Twelve spin-½ electrons on Haldane's sphere at 2l = 9 with V₀, V₁, V₂ and V₃ repulsion, total spin 2

N = 12 spin-½ electrons share the 10 orbitals of one Landau level on a sphere, a finite shell with l = 9/2. That is one flux quantum above the value 2l = (3/4) N − 1 of the singlet ν = 4/3 state. With n_m the number of pairs of angular momentum 2l − m (spin triplets for odd m, singlets otherwise), and Haldane's pseudopotentials V_m as coefficients,
H = n₀ + 0.6 n₁ + 0.4 n₂ + 0.2 n₃.
Bound the lowest energy E with total spin S = 2.

After allowing for any numerical error, bounds are rounded outwards (lower ones down, upper ones up), and the certificate's constant down. Gaps come from the printed numbers, and the shares of the excess are rounded to sum to 100%.

The 10 numbers n_m ≥ 0 sum to 66, of which S(S + 1)/2 + 3N(N − 2)/8 = 48 are triplets. Spread evenly over the pair states they give 21.835, the mean energy of all 8,250 states with S = S_z = 2. The best S = 2 vector in 606 occupation states (0.1 s) gives E ≤ 20.071. Gaps to the upper bound are given as shares of the 1.764 gained below that mean.

Minimizing ⟨H⟩ over mean n_m, under conditions that every state obeys, bounds E from below. The rank-k density multipole has the square G_k = 12 + 2 Σ R_k(m) n_m ≥ 0, where the 6j symbol in R_k(m) = 10(−1)^m{9/2 9/2 9−m; 9/2 9/2 k} makes it a polynomial in x = (9 − m)(10 − m)/49.5 − 1: R₁ = x, R₂ = (99 x² + 2 x − 33)/64. The spin density gives G′_k = 36 + 2 (Σ_triplet − 3 Σ_singlet) R_k n_m ≥ 0. The eight holes form h_m = n_m − (1/5) w_m ≥ 0 pairs in a channel of w_m states, so n₀ ≥ 19/5, n₁ ≥ 51/5, n₂ ≥ 3 and so on.
With G₁ alone, the minimum 15.120 has n₁ = 13.8, n₃ = 34.2 and n₄ = 18, where R₁ ≈ 0.455, −0.152, −0.394 and G₁ = 0.
With G₁ and G₂ alone, the minimum 17.982 has n₁ ≈ 29.97, n₄ = 18, n₅ ≈ 13.60 and n₉ = 4.425, where R₂ ≈ −0.182, −0.288, 0.015, 1.000 and G₁ = G₂ = 0.
With G₁, …, G₄ alone, the minimum 18.418 has n₀ ≈ 1.43, n₁ ≈ 25.87, n₃ ≈ 7.33, n₄ ≈ 16.57, n₅ ≈ 8.69 and n₉ ≈ 6.11, where R₄ ≈ 0.126, −0.434, 0.382, −0.020, −0.408, 1.000 and G₁ = G₂ = G₃ = G₄ = 0.
With G₁, …, G₅ alone, the minimum 19.266 has n₀ ≈ 10.09, n₁ ≈ 9.62, n₂ ≈ 0.563, n₃ ≈ 15.90, n₄ ≈ 7.34 and n₅ ≈ 22.48, where R₅ ≈ 0.042, −0.238, 0.438, −0.121, −0.395, 0.020 and G₁ = G₂ = G₄ = G₅ = 0.
Each row gives the bound, and the multipole that its minimum violates most (relative to its constant term), both from unrounded n_m.
conditions | E ≥ | gap | worst multipole | time
G_k, k ≤ 1 | 15.120 | 281% | G₂ = −37 | <1 ms
G_k, k ≤ 2 | 17.982 | 118% | G₅ = −25 | <1 ms
G_k, k ≤ 3 | 17.982 | 118% | G₅ = −25 | <1 ms
G_k, k ≤ 4 | 18.418 | 94% | G₅ = −27 | 1 ms
G_k, k ≤ 5 | 19.266 | 46% | G₈ = −6.8 | 1 ms
G_k, k ≤ 6 | 19.266 | 46% | G₈ = −6.8 | 1 ms
G_k, k ≤ 8 | 19.272 | 45% | G′₇ = −0.73 | 2 ms
all G_k, G′_k | 19.278 | 45% | all ≥ 0 | 3 ms
+ holes | 19.424 | 37% | all ≥ 0 | 4 ms

A rounded certificate for the full linear program subtracts
0.3189 G₁ + 0.1039 G₂ + 0.0226 G₄ + 0.0541 G₅ + 0.0033 h₂ + 0.0256 h₆ + 0.0903 h₈ + 0.0996 h₉ + 0.0386 (triplets − 48)
from H, leaving the constant −3.98152 and pair energies ≥ 0.35458. So E ≥ 66·0.35458 − 3.98152 ≥ 19.420. The best trial state's excess of 0.651 over that sits, by unrounded values, in G₂ (32%), G₅ (27%), G₁ (12%), G₄ (9%), h₈ (8%) and h₉ (6%), with the other 6% in smaller terms. The unrounded certificate, which isn't printed, proves the stronger 19.424.

For cubic O, O†O + OO† has no three-body part, so it constrains the n_m too. Its positivity for O = a†a†a† (T1: 22 blocks up to 3×3, 30 ms) gives 19.453 (gap 35%). Adding O = a†a†a (T2: 27 blocks up to 10×10, 80 ms) gives 19.775 (gap 17%). In all, 19.775 ≤ E ≤ 20.071, with the lower bound from the run with T2, whose own certificate isn't printed.

The mean n_m at each optimum, and the structure factor from all the unrounded n_m (uncertified):
m | x | spread evenly | linear program | + T1, T2 | best trial
0 | 0.82 | 6.22 | 5.34 | 3.80 | 4.15
1 | 0.45 | 18.13 | 17.04 | 19.28 | 18.84
2 | 0.13 | 4.91 | 3.00 | 4.05 | 4.92
3 | −0.15 | 13.87 | 13.28 | 13.95 | 13.25
4 | −0.39 | 3.60 | 7.66 | 5.93 | 5.14
5 | −0.60 | 9.60 | 13.30 | 9.17 | 9.75
6 | −0.76 | 2.29 | 1.40 | 2.91 | 2.65
7 | −0.88 | 5.33 | 3.78 | 4.80 | 5.17
8 | −0.96 | 0.98 | 0.60 | 1.31 | 1.14
9 | −1.00 | 1.07 | 0.60 | 0.81 | 1.00
G_k/12 for k = 1, …, 9, linear program: 0, 0, 1.25, 0, 0, 0.73, 0.50, 0.20, 0.46.
+ T1, T2: 0.00, 0.06, 0.40, 0.19, 0.15, 0.32, 0.53, 0.50, 0.58.
Best trial: 0.02, 0.16, 0.34, 0.22, 0.27, 0.45, 0.50, 0.45, 0.46.

The same conditions, spin by spin:
S | E ≥ | E ≤
0 | 19.728 | 19.881
1 | 19.743 | 19.960
2 | 19.775 | 20.071
3 | 19.825 | 20.196
4 | 19.994 | 20.361
The ground state must have S ≤ 3. A Zeeman term −B S_z forces S = 4 when B > 0.536, and can't when 0 ≤ B < 0.028.